Consistent marginals for the spin-1 XY chain with single-ion anisotropy

Each site n ∈ ℤ has a spin Sₙ of length 1 (ħ = 1), and

H = Σₙ [SˣₙSˣₙ₊₁ + 0.75 SʸₙSʸₙ₊₁ + (Sᶻₙ)²].

Bound the ground-state energy per site, e, by requiring a cluster's density matrix to look translation invariant.

Gaps and percentages come from the printed, rounded numbers, unless stated otherwise.

On S₁S₂S₃, sharing each term equally among its copies gives

K = (1/2) (Sˣ₁Sˣ₂ + Sˣ₂Sˣ₃) + (3/8) (Sʸ₁Sʸ₂ + Sʸ₂Sʸ₃) + (1/3) [(Sᶻ₁)² + (Sᶻ₂)² + (Sᶻ₃)²],

whose translates add up to H. The sectors of K begin at −0.602 for even parity of the number of steps down from all spins up and −0.7227 for odd. So e ≥ −0.7227 (bounds are verified and rounded outwards). Averaged over translations, the true state has the same reduced density matrix (marginal) on S₁S₂ and S₂S₃, and minimizing ⟨K⟩ under that condition raises the bound to −0.6962. To see what matters, each row below requires one more operator to have the same mean on all its copies in the cluster. Each was picked for its gain and simplicity, from up to 13 tried at that step.

operator | copies' means in the previous optimal density matrix | e ≥ | part of the full gain so far
(Sᶻₙ)² | 0.27, 0.37, 0.27 | −0.6983 | 92%
(Sˣₙ)² | 0.927, 0.912, 0.927 | −0.6962 | 100%

The multipliers of these conditions add terms that cancel between translates. Rounded, they give the certificate

K′ = 0.5 Sˣ₁Sˣ₂ + 0.5 Sˣ₂Sˣ₃ + 0.375 Sʸ₁Sʸ₂ + 0.375 Sʸ₂Sʸ₃ + 0.15 (Sᶻ₁)² + 0.7 (Sᶻ₂)² + 0.15 (Sᶻ₃)² + 0.1 (Sˣ₁)² − 0.2 (Sˣ₂)² + 0.1 (Sˣ₃)².

The sectors of K′ begin at −0.619 for even parity and −0.6963 for odd. So e ≥ −0.6963. The last row's −0.6962 uses the multipliers before rounding, in a separate certificate.

On S₁…S₄, equal shares give −0.6864, and equal marginals on S₁S₂S₃ and S₂S₃S₄ give −0.6565.

operator | copies' means in the previous optimal density matrix | e ≥ | part of the full gain so far | lost if only this row is dropped (from unrounded values)
(Sᶻₙ)² | 0.26, 0.36, 0.36, 0.26 | −0.6707 | 53% | 17%
SˣₙSˣₙ₊₁ | −0.783, −0.703, −0.783 | −0.6602 | 88% | 20%
(Sᶻₙ)²(Sˣₙ₊₁)² | 0.286, 0.303, 0.286 | −0.6575 | 97% | 11%
(Sᶻₙ)²(Sᶻₙ₊₁)² | 0.151, 0.159, 0.151 | −0.6567 | 99% | 3%

Rounded, the multipliers of these conditions give

K″ = 0.15 Sˣ₁Sˣ₂ + 0.7 Sˣ₂Sˣ₃ + 0.15 Sˣ₃Sˣ₄ + 0.25 Sʸ₁Sʸ₂ + 0.25 Sʸ₂Sʸ₃ + 0.25 Sʸ₃Sʸ₄ + 0.25 (Sᶻ₁)² + 0.7 (Sᶻ₃)² + 0.05 (Sᶻ₄)² − 0.2 (Sᶻ₁)²(Sˣ₂)² + 0.45 (Sᶻ₂)²(Sˣ₃)² − 0.25 (Sᶻ₃)²(Sˣ₄)² − 0.1 (Sᶻ₁)²(Sᶻ₂)² + 0.2 (Sᶻ₂)²(Sᶻ₃)² − 0.1 (Sᶻ₃)²(Sᶻ₄)².

The sectors of K″ begin at −0.65714 for even parity and −0.627 for odd. So e ≥ −0.6572. The last row's −0.6567 uses the multipliers before rounding, and the full −0.6565 uses all the conditions, in separate certificates.

Matrix-product states of bond dimension χ give e ≤ −0.621 (χ = 2) and −0.627 (χ = 4 to 32). The best product state found has −0.5625, so the correlation energy is about 0.0645. The table's three lower bounds impose no condition, equal means for the terms of H, and equal marginals. The gap from the third to −0.627 is given relative to the correlation energy.

cluster | states | no condition | terms of H | marginals | gap | time
S₁S₂ | 9 | −0.847 | −0.847 | −0.847 | 341% | 0.2 s
S₁S₂S₃ | 27 | −0.7227 | −0.6983 | −0.6962 | 107% | 0.02 s
S₁…S₄ | 81 | −0.6864 | −0.658 | −0.6565 | 46% | 0.04 s
S₁…S₅ | 243 | −0.669 | −0.643 | −0.642 | 23% | 1 s

Hence −0.642 ≤ e ≤ −0.627. The lower bound comes from the marginals on S₁…S₅, by a separate certificate that is not printed. On S₁…S₅, operators outside H close 6% of the gap left at −0.643.

uncertified mean | optimum on 3 spins | on 5 | trial state
SˣₙSˣₙ₊₁ | −0.730 | −0.782 | −0.837
SʸₙSʸₙ₊₁ | −0.385 | −0.267 | −0.197
(Sᶻₙ)² | 0.323 | 0.341 | 0.357
(Sˣₙ)² | 0.913 | 0.941 | 0.961

The optimum has entropy under 0.01 bits on S₁S₂S₃ but 1.18 on S₁S₂, a drop that no translation-invariant state can have. On S₁…S₅ the drop is 1.2 bits.

With coefficient g on O = (Sᶻₙ)², equal marginals within S₁…S₄ and freshly optimized trial states with χ ≤ 16 give:

g | e ≥ | e ≤ | product state | gap | ⟨O⟩ at the optimum | in the trial state
0.25 | −0.952 | −0.934 | −0.879 | 33% | 0.450 | 0.460
0.5 | −0.844 | −0.823 | −0.766 | 37% | 0.413 | 0.427
1 | −0.6565 | −0.627 | −0.5625 | 46% | 0.334 | 0.357
1.5 | −0.511 | −0.468 | −0.391 | 56% | 0.252 | 0.272
2 | −0.403 | −0.363 | −0.250 | 35% | 0.181 | 0.160